Bounds on the spin states of a tetrahedral d⁵ complex

The cluster has eight orbitals and 11 electrons, with model parameters in eV:
- ion A: orbitals xz, yz, xy, z² and x²−y² at ε = −11.6, with xz, yz and xy raised by 0.5; U = 4, J = 0.8
- ligand L: orbitals xz, yz and xy at ε = 0; no interaction
Each atom has Σ εᵢnᵢ + U Σ nᵢ↑nᵢ↓, plus Kanamori's (U − 5J/2)nᵢnⱼ − 2J Sᵢ·Sⱼ + J(c†ᵢ↑c†ᵢ↓cⱼ↓cⱼ↑ + h.c.) for each pair of its orbitals. The hopping −t Σσ (c†ᵢσ cⱼσ + h.c.) has t = 1.2 for A(xz)–L(xz), A(yz)–L(yz) and A(xy)–L(xy). Ligand orbitals are named after the d orbitals whose symmetry they share.

E(S) is this finite model's lowest energy with total spin S, measured from −40.5 eV, the rounded minimum without hopping. Which spin is lowest, and how much of the Hilbert space does a proof need?

Bounds are rounded outwards (lower ones down, upper ones up, after a tiny safety margin that can shift even round values). Unless stated otherwise, differences and percentages come from the printed numbers, and those marked ≤ are rounded up.

Write n(s) for an atom with n electrons and spin s. The atomic multiplets used below are
- A: 5(5/2) at −40.5; 5(3/2) at −36.643; 5(1/2) at −34.453; 6(2) at −38.5 and −38; 6(1) at −35.546 and −35.3; 6(0) at −33.946; 7(3/2) at −34.9 and −34.4; 7(1/2) at −32.5 and −32.076
- L: 0 for any filling

Sort the states of spin S into classes by the multiplet on each atom. If a state's parts have lengths xₖ, then ⟨H⟩ ≥ Σ fₖxₖ² − 2Σ τₖₗxₖxₗ, where fₖ is class k's atomic energy and τₖₗ, for l < k, is the norm of the hopping between two classes. So this comparison matrix's lowest eigenvalue bounds E(S) from below. H also conserves the parity of the electron count in each of {A(xz), L(xz)}, {A(yz), L(yz)}, {A(xy), L(xy)}, A(z²) and A(x²−y²), so each parity sector can have its own matrix, and E(S) is at least the least of their bounds. Numerically a lowest state lies in (even, odd, even, even, even) for S = 1/2, (odd, even, odd, odd, even) for S = 3/2 and (odd, odd, odd, odd, odd) for S = 5/2. There the matrix has 33 classes for S = 1/2, 15 classes for S = 3/2 and four classes for S = 5/2, of which the table lists the main ones.

class | A L | f | τ to earlier rows, S = 1/2 | τ to earlier rows, S = 3/2 | τ to earlier rows, S = 5/2 | x² at the bound, S = 5/2 | true weight
1 | 5(5/2) 6(0) | 0 | no such state | no such state | – | 0.673 | 0.673
2 | 6(2) 5(1/2) | 2 | no such state | – | no such state | – | –
3 | 6(2) 5(1/2) | 2.5 | no such state | no such state | 2.08 to 1 | 0.297 | 0.297
4 | 5(3/2) 6(0) | 3.857 | no such state | 1.17 to 2 | no such state | – | –
5 | 6(1) 5(1/2) | 4.954 | – | no such state | no such state | – | –
6 | 6(1) 5(1/2) | 5.2 | no such state | 1.39 to 4 | no such state | – | –
7 | 7(3/2) 4(1) | 5.6 | 1.77 to 5 | no such state | no such state | – | –
8 | 5(1/2) 6(0) | 6.047 | 1.86 to 5 | no such state | no such state | – | –
9 | 7(3/2) 4(0) | 6.1 | no such state | 1.90 to 2, 1.20 to 6 | no such state | – | –
10 | 7(3/2) 4(1) | 6.1 | no such state | 1.04 to 2, 1.34 to 6 | no such state | – | –
11 | 6(0) 5(1/2) | 6.554 | 1.39 to 8 | no such state | no such state | – | –
12 | 7(1/2) 4(0) | 8 | 1.48 to 5, 1.27 to 11 | no such state | no such state | – | –
13 | 7(1/2) 4(1) | 8 | 0.662 to 5, 1.99 to 11 | no such state | no such state | – | –
14 | 7(1/2) 4(0) | 8.424 | 1.39 to 5, 0.925 to 11 | no such state | no such state | – | –
the rest | … | … | … | … | … | 0.030 | 0.030

With their entries unrounded, the whole matrices' lowest eigenvalues are at least 0.7802, −0.1131 and −1.3806. Next, keep all states below a cut in f. Alone they give an upper bound. Keeping their coupling to the rest, whose own block is replaced by floors from its comparison matrix, gives a lower bound. For S = 5/2 the cuts keep 1, 16, 19, 46 and 56 of 56 states. The last row is a verified diagonalization, and the others took 4.5 s in all.

method | E(1/2) | E(3/2) | E(5/2)
classes by charge alone | ≥ 0.566 | ≥ −0.776 | ≥ −1.579
classes by multiplet | ≥ 0.535 | ≥ −0.205 | ≥ −1.381
classes by multiplet and parity | ≥ 0.780 | ≥ −0.114 | ≥ −1.381
cut at 1 eV | ≥ 0.780 | ≥ −0.114 | [−1.381, 0.001]
cut at 3 eV | ≥ 0.780 | [−0.114, 2.001] | [−1.381, −1.175]
cut at 6 eV | [0.780, 3.483] | [0.030, 1.143] | [−1.381, −1.175]
cut at 10 eV | [1.447, 1.884] | [0.205, 0.315] | [−1.381, −1.371]
cut at 16 eV | [1.542, 1.570] | [0.221, 0.224] | [−1.381, −1.380]
all states | [1.5452, 1.5453] | [0.2211, 0.2212] | [−1.3806, −1.3805]

For S = 5/2 the multiplet bound in the sector shown is tight to 10⁻⁶ eV before rounding. Finer classes needn't help: for S = 1/2, splitting the charge classes by multiplet lowers the bound. The ground state is a sextet, and the quartet is 1601.6 to 1601.8 meV higher. Given its upper bound, the rows down to classes by charge alone already exclude the other spins shown.

With every hopping scaled, the bound by multiplet and parity and a numerical eigenvector give these brackets.

factor | E(1/2) | E(3/2) | E(5/2) | width/|E(5/2)|
0.25 | [4.486, 4.513] | [1.8731, 1.8760] | [−0.10581, −0.10580] | ≤0.01%
0.5 | [3.505, 3.668] | [1.474, 1.514] | [−0.40107, −0.40106] | ≤0.01%
1.5 | [−2.412, −0.873] | [−2.334, −1.524] | [−2.65974, −2.65973] | ≤0.01%
2 | [−5.796, −3.454] | [−4.820, −3.494] | [−4.10136, −4.10135] | ≤0.01%